Density-matrix bounds for H₂SiP as the Si–P bond stretches, (7e, 6o)

The model geometry is planar C2v, with these bond lengths in Å: Si–P 2.07; each Si–H 1.49. Angle: H1–Si–H2 112°. From there Si–P is set to r = 1.8, 2.07, 2.5, 3, 3.5, 4.1 and 5.2 Å, the pieces moving rigidly. At each point H is the Coulomb Hamiltonian of 7 electrons in the 6 natural orbitals of a ²B₂ CASSCF/cc-pVDZ solution, with 12 inner orbitals (7 a₁, 2 b₁, 3 b₂) kept full. This finite model is defined by its integrals in double precision, and its lower bounds say nothing about the continuum.

Orbitals at 2.07 Å (C2v labels; main atomic weights):
1 (a₁): mainly s; P 3s 81%, Si 3p 10%
2 (a₁): σ(Si–P); P 3p 61%, Si 3p 19%
3 (b₁): π(Si–P); P 3p 59%, Si 3p 40%
4 (b₂): P 3p
5 (b₁): π*(Si–P); Si 3p 56%, P 3p 41%
6 (a₁): σ*(Si–P); P 3p 36%, Si 3s 25%, Si 3p 16%, non-valence 11%

E(r) is H's lowest doublet eigenvalue, in millihartree (mEh) from −630.774 hartree. The correlation energy will mean its depth below Φ, the high-spin determinant of these orbitals with most weight in that state. How do the lower bounds hold up along this path, and what do they prove about its shape?

Energy bounds are rounded outwards (lower ones down, upper ones up). The gaps and percentages that follow come from the printed numbers, and are rounded up where marked ≤.

⟨H⟩ is linear in the one- and two-electron density matrices (the moments), so its minimum under conditions that every state obeys is a lower bound, here certified in interval arithmetic. The minimizing moments are called the optimum. With annihilators a, occupations n = a†a and their total N, ⟨B†B⟩ ≥ 0 for any linear combination B of monomials aa (D), a†a† (Q) or a†a (G). For aaa (T1) or a†aa (T2), the three-electron terms cancel in ⟨B†B + BB†⟩ ≥ 0. With S_z = S = 1/2, the sum rules are ⟨X(N↑ − 4)⟩ = ⟨X(N↓ − 3)⟩ = ⟨XS₊⟩ = 0 for X = 1 or a†a.

Full CI gives the trial state Ψ (²B₂), which is numerically exact, so the gaps below are the lower bounds' own slack.
r | natural occupations | weight of Φ | correlation energy | E ≤
1.8 Å | 1.99 1.98 1.96 1.00 0.05 0.02 | 0.96 | 34.9 | 9.054
2.07 Å | 1.99 1.97 1.90 1.00 0.10 0.03 | 0.93 | 46.3 | −46.698
2.5 Å | 1.99 1.93 1.74 1.00 0.26 0.08 | 0.81 | 75.2 | −21.440
3 Å | 2.00 1.77 1.43 1.00 0.57 0.23 | 0.55 | 127 | 24.773
3.5 Å | 2.00 1.48 1.17 1.00 0.83 0.52 | 0.31 | 195 | 46.893
4.1 Å | 2.00 1.23 1.06 1.00 0.94 0.77 | 0.19 | 266 | 53.990
5.2 Å | 2.00 1.05 1.01 1.00 0.99 0.95 | 0.14 | 340 | 55.780
At 3 Å, 3.5 Å, 4.1 Å and 5.2 Å, Φ is a poor reference. It may lie well above the Hartree–Fock determinant, which would make the relative gaps there look smaller.

Lower bounds, with each gap as a share of the correlation energy:
r | DQ | DQG | DQG+T1 | DQG+T1+T2
1.8 Å | −62.4 (205%) | 5.52 (10%) | 8.071 (2.8%) | 9.020 (0.097%)
2.07 Å | −139.7 (201%) | −50.74 (8.7%) | −48.164 (3.2%) | −46.797 (0.21%)
2.5 Å | −173.9 (203%) | −26.56 (6.8%) | −23.75 (3.1%) | −21.760 (0.43%)
3 Å | −217 (190%) | 19.58 (4.1%) | 22.831 (1.5%) | 24.408 (0.29%)
3.5 Å | −267 (161%) | 43.72 (1.6%) | 46.201 (0.35%) | 46.780 (0.058%)
4.1 Å | −310 (137%) | 53.032 (0.36%) | 53.860 (0.049%) | 53.982 (0.0030%)
5.2 Å | −361 (123%) | 55.533 (0.073%) | 55.690 (0.026%) | 55.779 (≤ 0.00030%)
mean seconds | 0.09 | 0.2 | 0.3 | 1.5

Next is the DQG optimum, uncertified. An eigenvalue is the least value of a condition's mean square over B with coefficients of norm 1 (– if above −10⁻⁵).
r | DQG gap | largest difference from Ψ's occupations | T1 eigenvalue | T2 eigenvalue | gap closed by T1
1.8 Å | 3.534 | 0.0098 | −0.0038 | −0.0073 | 72%
2.07 Å | 4.042 | 0.013 | −0.0052 | −0.0081 | 64%
2.5 Å | 5.12 | 0.013 | −0.011 | −0.015 | 55%
3 Å | 5.193 | 0.035 | −0.022 | −0.033 | 63%
3.5 Å | 3.173 | 0.044 | −0.033 | −0.049 | 78%
4.1 Å | 0.958 | 0.046 | −0.035 | −0.066 | 86%
5.2 Å | 0.247 | 0.062 | −0.037 | −0.058 | 64%

At 2.07 Å, Ψ has the leading weights |222100⟩ 0.927, |220120⟩ 0.034, |211111⟩ 0.013 (digits are occupations of that point's natural orbitals, in order). The DQG optimum violates T2, for example on orbitals 2 [σ(Si–P)], 3 [π(Si–P)], 5 [π*(Si–P)] and 6 [σ*(Si–P)]. Take B₁ = a†₆↓a₅↑a₂↑ and B₂ = a†₂↓a₃↑a₂↑ (braces are anticommutators).
rounded mean of | Ψ | DQG
{B₁†, B₁} = n₂↑n₅↑(1−n₆↓) + (1−n₂↑)(1−n₅↑)n₆↓ = n₆↓ + n₂↑n₅↑ − n₂↑n₆↓ − n₅↑n₆↓ | 0.0497 | 0.0553
{B₂†, B₂} = n₂↑(1−n₂↓)n₃↑ + (1−n₂↑)n₂↓(1−n₃↑) | 0.0038 | 0.0000
{B₁†, B₂} = [n₂↑ + (1−n₂↑)]a†₂↓a†₅↑a₆↓a₃↑ = a†₂↓a†₅↑a₆↓a₃↑ | 0.0099 | 0.0114
In the last column B₂ has a mean square of about zero, which by Cauchy–Schwarz leaves no room for such a cross term. For B = B₁ − 4B₂, ⟨B†B + BB†⟩ = 0.0553 + 16×0.0000 − 8×0.0114 = −0.0359, against 0.0313 in Ψ. Alone, this 2×2 block gives E ≥ −50.71, closing 0.7% of the gap.

That optimum also violates T1, for example on orbitals 2 [σ(Si–P)], 5 [π*(Si–P)] and 6 [σ*(Si–P)]. Take B₁ = a₆↓a₅↓a₂↑ and B₂ = a₆↓a₅↑a₂↓.
rounded mean of | Ψ | DQG
{B₁†, B₁} = n₂↑n₅↓n₆↓ + (1−n₂↑)(1−n₅↓)(1−n₆↓) = 1 − n₂↑ − n₅↓ − n₆↓ + n₂↑n₅↓ + n₂↑n₆↓ + n₅↓n₆↓ | 0.0034 | 0.0036
{B₂†, B₂} = n₂↓n₅↑n₆↓ + (1−n₂↓)(1−n₅↑)(1−n₆↓) | 0.0019 | 0.0007
{B₁†, B₂} = [n₆↓ + (1−n₆↓)]a†₂↑a†₅↓a₅↑a₂↓ = a†₂↑a†₅↓a₅↑a₂↓ | 0.0019 | 0.0034
In the last column the cross term's size exceeds the Cauchy–Schwarz limit √(0.0036×0.0007) = 0.0016. For B = B₁ − B₂, ⟨B†B + BB†⟩ = 0.0036 + 0.0007 − 2×0.0034 = −0.0025, against 0.0015 in Ψ. Alone, this 2×2 block gives E ≥ −50.72, closing 0.5% of the gap.

At 3 Å, where the DQG gap is largest in mEh, Ψ has the leading weights |222100⟩ 0.552, |220120⟩ 0.147, |221110⟩ 0.134. The DQG optimum violates T2, for example on orbitals 2 [σ(Si–P)], 4 [P 3p] and 6 [σ*(Si–P)]. Take B₁ = a†₄↓a₆↓a₆↑ and B₂ = a†₄↑a₆↑a₂↑.
rounded mean of | Ψ | DQG
{B₁†, B₁} = (1−n₄↓)n₆↑n₆↓ + n₄↓(1−n₆↑)(1−n₆↓) = n₄↓ − n₄↓n₆↑ − n₄↓n₆↓ + n₆↑n₆↓ | 0.149 | 0.147
{B₂†, B₂} = n₂↑(1−n₄↑)n₆↑ + (1−n₂↑)n₄↑(1−n₆↑) | 0.044 | 0.017
{B₁†, B₂} = −[n₆↑ + (1−n₆↑)]a†₄↑a†₆↓a₄↓a₂↑ = −a†₄↑a†₆↓a₄↓a₂↑ | 0.078 | 0.071
In the last column the cross term's size exceeds the Cauchy–Schwarz limit √(0.147×0.017) = 0.050. For B = B₁ − 2B₂, ⟨B†B + BB†⟩ = 0.147 + 4×0.017 − 4×0.071 = −0.069, against 0.013 in Ψ. Alone, this 2×2 block gives E ≥ 19.71, closing 2.5% of the gap.

That optimum also violates T1, for example on orbitals 2 [σ(Si–P)], 5 [π*(Si–P)] and 6 [σ*(Si–P)]. For B = a₆↓a₅↓a₂↑, {B†, B} = n₂↑n₅↓n₆↓ + (1−n₂↑)(1−n₅↓)(1−n₆↓) = 1 − n₂↑ − n₅↓ − n₆↓ + n₂↑n₅↓ + n₂↑n₆↓ + n₅↓n₆↓ has the mean 0.003 in Ψ, but −0.010 in that optimum. Alone, this inequality gives E ≥ 19.64, closing 1.2% of the gap.

At 5.2 Å, Ψ has the leading weights |211111⟩ 0.166, |222100⟩ 0.137, |220120⟩ 0.133. The DQG optimum violates T1, for example on orbitals 2 [σ(Si–P)], 3 [π(Si–P)], 5 [π*(Si–P)] and 6 [σ*(Si–P)]. Take B₁ = a₆↓a₆↑a₃↓ and B₂ = a₆↓a₅↑a₂↓.
rounded mean of | Ψ | DQG
{B₁†, B₁} = n₃↓n₆↑n₆↓ + (1−n₃↓)(1−n₆↑)(1−n₆↓) = 1 − n₃↓ − n₆↑ − n₆↓ + n₃↓n₆↑ + n₃↓n₆↓ + n₆↑n₆↓ | 0.338 | 0.335
{B₂†, B₂} = n₂↓n₅↑n₆↓ + (1−n₂↓)(1−n₅↑)(1−n₆↓) | 0.167 | 0.067
{B₁†, B₂} = [n₆↓ + (1−n₆↓)]a†₃↓a†₆↑a₅↑a₂↓ = a†₃↓a†₆↑a₅↑a₂↓ | −0.224 | −0.176
In the last column the cross term's size exceeds the Cauchy–Schwarz limit √(0.335×0.067) = 0.150. For B = B₁ + 2B₂, ⟨B†B + BB†⟩ = 0.335 + 4×0.067 − 4×0.176 = −0.101, against 0.110 in Ψ. Alone, this 2×2 block, the better of two tried, gives E ≥ 55.535, closing 0.8% of the gap.

One point's lower bound and another's upper bound enclose E(5.2 Å) − E(2.07 Å), which the trial energies put at 102.478.
conditions | at least | at most | width over that
DQG | 55.533 − (−46.698) = 102.231 | 55.780 − (−50.74) = 106.52 | 4.2%
DQG+T1 | 55.690 − (−46.698) = 102.388 | 55.780 − (−48.164) = 103.944 | 1.5%
DQG+T1+T2 | 55.779 − (−46.698) = 102.477 | 55.780 − (−46.797) = 102.577 | 0.098%
DQG proves that 2.07 Å is the lowest of these points in this orbital space, whereas DQ cannot rule out 1.8 Å, 2.5 Å, 3 Å, 3.5 Å, 4.1 Å or 5.2 Å.